A Delsarte–Yudin test of the harmonic frame {0, 1, 2} modulo 6 as a ground state of 1/r² on ℂP²

N = 6 pure states of a system with 3 levels act as classical particles. Unit vectors x and y have the distance r = √(1 − |⟨x,y⟩|²). The energy E sums 1/r² over all 15 pairs, and E₀ is its minimum. The candidate is the states with amplitudes ω^(ja)/√3, where ω = exp(2πi/6), a runs over 0, 1, 2, and j = 0, …, 5.

Bounds are rounded outwards (lower ones down, upper ones up) after allowing for numerical error, which can move even a round value. Unlike other decimals, differences from a bound (also as percentages) use its printed value.

Among the a, the differences 1, 2, …, 3 modulo 6 occur 2, 1, 0 times. So |Σ ω^(ja)|² = 4, 0, 1 for j = 1, …, 3, and dividing by 9 gives the squared overlaps.

With t = |⟨x,y⟩|², a pair has f(t) = 1/(1 − t). The zonal polynomials of ℂP² are P₁ = (3t − 1)/2, P₂ = (10t² − 8t + 1)/3, P₃ = (35t³ − 45t² + 15t − 1)/4, P₄ = (126t⁴ − 224t³ + 126t² − 24t + 1)/5, … Decimals are calculated from unrounded values, and then rounded.
t | partners n | f | P₁ | P₂ | P₃ | P₄
0 | 2 | 1 | −1/2 | 1/3 | −1/4 | 1/5
1/9 | 1 | 9/8 | −1/3 | 19/243 | 29/729 | −97/1215
4/9 | 2 | 9/5 | 1/6 | −47/243 | −109/2916 | 23/243
So E/N = ½ Σ n f = 269/80. The candidate's structure factors S_k = 1 + Σ n P_k are S₁ = 0, S₂ = 110/81, S₃ = 113/243, S₄ = 1834/1215, so it's a 1-design. Any configuration's S_k are sums of squares, and for h = Σ c_k P_k,
2E/N = 6c₀ − h(1) + Σ n (f − h) + Σ_(k≥1) c_k S_k.
A bound needs h ≤ f and c₁, c₂, … ≥ 0.

Interpolating f at its own 0, 1/9, 1/9, 4/9, 4/9 gives Newton coefficients 1, 9/8, 81/64, 729/320, 6561/1600, and h = 5633/3200 + (66513/28000) P₁ + (12393/7000) P₂ + (2187/2800) P₃ + (729/4480) P₄. It proves E₀/N ≥ 1.855, and misses the candidate by (c₂S₂ + c₃S₃ + c₄S₄)/2 ≈ 1.51.

With S₁ = 0 the 5 partners have the mean t = 1/5, so Jensen's inequality suggests a tangent there. At t = 1/5, f = 5/4 and f′ = 25/16, so the tangent is h = 35/24 + (25/24) P₁. The slack f − h = (25/16)(t − 1/5)²/(1 − t) is nonnegative on [0, 1). Hence E₀/N ≥ (6c₀ − h(1))/2 = (6 × 35/24 − 5/2)/2, and
3.125 ≤ E₀/N ≤ 3.363.

These bounds differ by 0.238, which is 15% of the 1.64 saved over random positions. Of the slack, 26.3% comes from t = 0, 2.9% from t = 1/9 and 70.8% from t = 4/9. The candidate is not a ground state: numerical descent reaches a verified E/N ≤ 3.126, which is below the candidate's E/N by 0.237, or over 99% of the gap. So 3.125 ≤ E₀/N ≤ 3.126.